Bose–Hubbard model on the square lattice at fixed chemical potential: moment bootstrap

Each site of the infinite square lattice holds any number of bosons, n = b†b. A site has 4 neighbours.
H = −Σ_⟨ij⟩ (b_i†b_j + h.c.) + 3 Σ n_i(n_i − 1) − (7/2) Σ n_i.
Bound e, the lowest energy per site over all particle numbers.

Bounds and proved ranges are rounded outwards (lower ends down, upper ends up). Gaps come from the rounded bounds.

For a first lower bound, dropping (b_i − b_j)†(b_i − b_j) ≥ 0 from every bond leaves 3n(n − 1) − (15/2)n on each site. For n = 0, 1, 2, … this convex function starts 0, −15/2, −9, −9/2, 6, so e ≥ −9.

Trial states give the upper bounds −6.313 from a mean-field product with ⟨n⟩ = 1.55 and |⟨b⟩| = 1.15; −6.367 from a product of clusters of 4 sites.

The bootstrap works with the moments of a large periodic lattice's ground state, which stays a ground state when averaged over the space group, complex conjugation and the global phase. Let 1 be a neighbour of site 0, and average over the choices. Then
e = −(7/2)⟨n⟩ + 3⟨b†²b²⟩ − 4⟨b₀†b₁⟩.
Minimizing this under constraints that the ground state obeys gives a lower bound. For any operators O, the matrix ⟨O†O′⟩ is positive (positivity), and ⟨[H, O]⟩ = 0 (stationarity). As no O can lower the energy, the matrix G(O, O′) = ½⟨O†[H, O′] + O′†[H, O]⟩ is positive too (stability). For example,
G(b, b) = (7/2)⟨n⟩ − 6⟨b†²b²⟩ + 4⟨b₀†b₁⟩
G(b†, b†) = −7/2 + (17/2)⟨n⟩ + 6⟨b†²b²⟩ − 4⟨b₀†b₁⟩
G(n, n) = 4⟨b₀†b₁⟩
G(b², b²) = ⟨b†²b²⟩ − 12⟨b†³b³⟩ + 8⟨b₀†²b₀b₁⟩
G(b†b², b†b²) = −(5/2)⟨b†²b²⟩ − (29/2)⟨b†³b³⟩ − 6⟨b†⁴b⁴⟩ + 8⟨b₀†²b₀b₁⟩ + 4⟨b₀†³b₀²b₁⟩
G(b†², b†²) = −2 + 68⟨n⟩ + 71⟨b†²b²⟩ + 12⟨b†³b³⟩ − 16⟨b₀†b₁⟩ − 8⟨b₀†²b₀b₁⟩
G(b, b†b²) = −(5/2)⟨b†²b²⟩ − 6⟨b†³b³⟩ + 4⟨b₀†²b₀b₁⟩

The first rung is positivity for the operators 1, b₀², b₀³, and b, b† and n on site 0 and its 4 neighbours. Later rungs add stationarity and stability, which grow with the moments in use, and these groups of operators with their adjoints (not counting any that the first rung has):
hops (8 operators): b_i†b_j, n_j on bonds at site 0
far (40 operators): b within three steps
two-step (28 operators): b_i†b_k for two-step paths that contain site 0
cubics (42 operators): b_i, n_i b_i, n_i b_j, b_i†b_j² on the hops' bonds
pairs (17 operators): b_i², b_i b_j there
quartics (25 operators): b_i†²b_i², b_i†²b_i b_j, n_i n_j there
integers: ⟨O†(n₀ − m)(n₀ − m − 1)O′⟩ is positive, for m = 0…3 and O of degree 2 or less
Each dual certificate is checked in interval arithmetic. Its residual is controlled by a priori bounds ⟨b†ᵏbᵏ⟩ ≤ 2.3, 2.9, 2.8, 3.2, … for k = 1, 2, …, which follow from G(bᵏ, bᵏ) ≥ 0.

Each row keeps the earlier constraints. Where there was a choice, the first column shows the gap that each candidate would leave, and the best was taken. Gaps to −6.367 are relative to the size of the best trial state's hopping energy, which is 5.34.
gap if added | added | moments | largest matrix | e ≥ | gap | seconds (other candidates excluded)
– | first rung | 9 | 6 | −9.188 | 53% | 0.03
– | stationarity and stability | 14 | 6 | −9.188 | 53% | 0.03
hops 12%, far 53%, two-step 27%, cubics 18%, pairs 53%, quartics 41%, integers 49% | hops | 51 | 14 | −7.009 | 12% | 0.06
far 12%, two-step 8.7%, cubics 8.1%, pairs 9.3%, quartics 7.3%, integers 12% | quartics | 124 | 39 | −6.757 | 7.3% | 0.1
far 7.2%, two-step 4.9%, cubics 6.6%, pairs 7.3%, integers 7.0% | two-step | 254 | 67 | −6.631 | 4.9% | 0.3
far 4.7%, cubics 4.5%, pairs 4.9%, integers 4.9% | cubics | 377 | 67 | −6.607 | 4.5% | 0.8
far 3.4%, pairs 4.5%, integers 4.4% | far | 580 | 67 | −6.550 | 3.4% | 2
pairs 3.4%, integers 3.4% | integers | 592 | 67 | −6.549 | 3.4% | 3
– | pairs | 592 | 67 | −6.549 | 3.4% | 2
The last rung has 66 stationarity equations. Its gap is 8.1%* without quartics, 6.6% without stability, 4.6% without cubics, 4.4% without far, 4.4% without hops, 4.4% without two-step, 3.5% without stationarity and still 3.4% without integers or without pairs. An asterisk means that the solver stalled short of the optimum, and the entry is the best that was certified with those constraints or some of them.

Some optimal moments of the first and last rungs follow. They are uncertified, and quantities at an optimum use their unrounded values. Extremizing a moment on the last rung, with the energy held below the best trial state's, proves a range for it. A dash marks a first-rung moment that isn't in e.
moment | first rung | last rung | proved range
⟨n⟩ | 1.75 | 1.56 | 1.46 to 1.66
⟨b†²b²⟩ | 1.31 | 1.45 | 1.21 to 1.67
⟨b₀†b₁⟩ | 1.75 | 1.36 | 1.21 to 1.43
⟨n₀n₁⟩ | – | 2.35 | 2.04 to 2.64
⟨b†³b³⟩ | – | 0.70 | 0.48 to 0.85
At the last optimum, G(b, b†b²)² ≤ G(b, b) G(b†b², b†b²) reads 1.19² ≤ 2.20 × 2.62. The density is strictly between 1 and 2, which excludes a Mott insulator of integer filling. In all, −6.549 ≤ e ≤ −6.367. Fitted to the last rung's moments, the operator A ≈ b₀ + 0.67n₀b₀ − 0.42 Σ_j b_j + 0.05n₀ Σ_j b_j − 0.087 Σ_j n_j b_j has ⟨A†A⟩ = 0.0052 before rounding, against 1.6 for its first term alone, so its square is a nearly tight constraint.

With stationarity, stability, hops, quartics and two-step added, at other chemical potentials:
coefficient of Σ n | e ≥ | trial state's e | ⟨n⟩
−1/2 | −2.72 | −2.50 | 0.75 to 1.18
−2 | −4.48 | −4.23 | 1.02 to 1.45
−5 | −9.19 | −8.89 | 1.56 to 1.97
−13/2 | −12.13 | −11.80 | 1.82 to 2.23